Anticommutators of three-fermion operators for the Hubbard model on an infinite decorated chain of four sites per cell

The number of electrons is free. h is the hopping below for each spin, plus U(n↑ − ½)(n↓ − ½) on each site of one cell. H is the sum of h over all shifts of the site numbers by multiples of 4. Enclose the ground-state energy per cell, e₀, for
  (a) the hopping (−3c₁†c₂ − 3c₁†c₆ − c₂†c₃ − c₂†c₄ − c₃†c₈ − c₄†c₇ + h.c.), with U = 32
  (b) the hopping (−4c₁†c₂ − 2c₁†c₆ − 2c₂†c₃ − 2c₂†c₄ − 4c₃†c₈ − 4c₄†c₇ + h.c.), with U = 24, 24, 32, 32 site by site
  (c) the hopping (−c₁†c₂ − 4c₁†c₆ − 2c₂†c₃ − 2c₂†c₄ − c₃†c₈ − c₄†c₇ + h.c.), with U = 16
  (d) the hopping (−c₁†c₂ − c₁†c₆ − c₂†c₃ − c₂†c₄ − 3c₃†c₈ − 3c₄†c₇ + h.c.), with U = 32

Bounds are rounded outwards (lower ones down, upper ones up). Percentages come from the rounded numbers as printed.

(a) For the annihilator χ of one site and spin, let ζ = 2n − 1 for the opposite spin there. Let η be (U/8)ζχ plus each neighbour's annihilator times a share of that bond's hopping. Then η†η + ηη† is the number r², the sum of the squared coefficients. With A = rχ + η and B = rχ − η, A†A + BB† = 2r(r + K), where K is the site's shares of the bonds plus half its interaction. So K ≥ −r. Take, for one translate of each site,
  at c₁, η = 4ζc₁ − (3/2)c₂ − (3/2)c₆, r² = 16 + 9/4 + 9/4 = 41/2
  at c₆, η = 4ζc₆ − (3/2)c₁ − (3/2)c₅ − (1/2)c₇ − (1/2)c₈, r² = 16 + 9/4 + 9/4 + 1/4 + 1/4 = 21
  at c₇, η = 4ζc₇ − (1/2)c₄ − (1/2)c₆ − (1/2)c₁₂, r² = 16 + 1/4 + 1/4 + 1/4 = 67/4
  at c₈, η = 4ζc₈ − (1/2)c₃ − (1/2)c₆ − (1/2)c₁₁, r² = 16 + 1/4 + 1/4 + 1/4 = 67/4
Each bond's two shares add up to its hopping, so H is the sum of the K over sites and spins, and e₀ ≥ −2(√82/2 + √21 + √67/2 + √67/2) = −2√21 − 2√67 − √82 ≥ −34.5913.

For an upper bound, use a product of dimers, between which hopping has mean 0. A dimer with hopping t and repulsions U and U′ has the ground-state energy −√(4t² + (U + U′)²/16), and a lone electron has −U/4. Take the dimers 1–6 and 4–7 in every cell. Then e₀ ≤ −√(36 + 256) − √(4 + 256) = −2√65 − 2√73 ≤ −33.2125.

Hence −34.5913 ≤ e₀ ≤ −33.2125, a gap of 114% of the trial energy's depth below the level of separate atoms (at −32).

(b) Take, for one translate of each site,
  at c₁, η = 3ζc₁ − 2c₂ − c₆, r² = 9 + 4 + 1 = 14
  at c₆, η = 3ζc₆ − c₁ − 2c₅ − c₇ − c₈, r² = 9 + 1 + 4 + 1 + 1 = 16
  at c₇, η = 4ζc₇ − 2c₄ − c₆ − 2c₁₂, r² = 16 + 4 + 1 + 4 = 25
  at c₈, η = 4ζc₈ − 2c₃ − c₆ − 2c₁₁, r² = 16 + 4 + 1 + 4 = 25
So e₀ ≥ −2(√14 + 4 + 5 + 5) = −28 − 2√14 ≥ −35.4834.

Take the dimers 1–2 and 4–7 in every cell. Then e₀ ≤ −√(64 + 144) − √(64 + 256) = −8√5 − 4√13 ≤ −32.3107.

Hence −35.4834 ≤ e₀ ≤ −32.3107, a gap of 74% of the trial energy's depth below the level of separate atoms (at −28).

(c) Take, for one translate of each site,
  at c₁, η = 2ζc₁ − (1/2)c₂ − (3/2)c₆, r² = 4 + 1/4 + 9/4 = 13/2
  at c₆, η = 2ζc₆ − (5/2)c₁ − (1/2)c₅ − c₇ − c₈, r² = 4 + 25/4 + 1/4 + 1 + 1 = 25/2
  at c₇, η = 2ζc₇ − (1/2)c₄ − c₆ − (1/2)c₁₂, r² = 4 + 1/4 + 1 + 1/4 = 11/2
  at c₈, η = 2ζc₈ − (1/2)c₃ − c₆ − (1/2)c₁₁, r² = 4 + 1/4 + 1 + 1/4 = 11/2
So e₀ ≥ −2(√26/2 + 5√2/2 + √22/2 + √22/2) = −5√2 − 2√22 − √26 ≥ −21.5510.

Take the dimers 1–6 and 4–7 in every cell. Then e₀ ≤ −√(64 + 64) − √(4 + 64) = −8√2 − 2√17 ≤ −19.5599.

Hence −21.5510 ≤ e₀ ≤ −19.5599, a gap of 56% of the trial energy's depth below the level of separate atoms (at −16).

(d) Take, for one translate of each site,
  at c₁, η = 4ζc₁ − (1/2)c₂ − (1/2)c₆, r² = 16 + 1/4 + 1/4 = 33/2
  at c₆, η = 4ζc₆ − (1/2)c₁ − (1/2)c₅ − (1/2)c₇ − (1/2)c₈, r² = 16 + 1/4 + 1/4 + 1/4 + 1/4 = 17
  at c₇, η = 4ζc₇ − (3/2)c₄ − (1/2)c₆ − (3/2)c₁₂, r² = 16 + 9/4 + 1/4 + 9/4 = 83/4
  at c₈, η = 4ζc₈ − (3/2)c₃ − (1/2)c₆ − (3/2)c₁₁, r² = 16 + 9/4 + 1/4 + 9/4 = 83/4
So e₀ ≥ −2(√66/2 + √17 + √83/2 + √83/2) = −2√17 − √66 − 2√83 ≥ −34.5912.

Take the dimers 1–6 and 4–7 in every cell. Then e₀ ≤ −√(4 + 256) − √(36 + 256) = −2√65 − 2√73 ≤ −33.2125.

Hence −34.5912 ≤ e₀ ≤ −33.2125, a gap of 114% of the trial energy's depth below the level of separate atoms (at −32).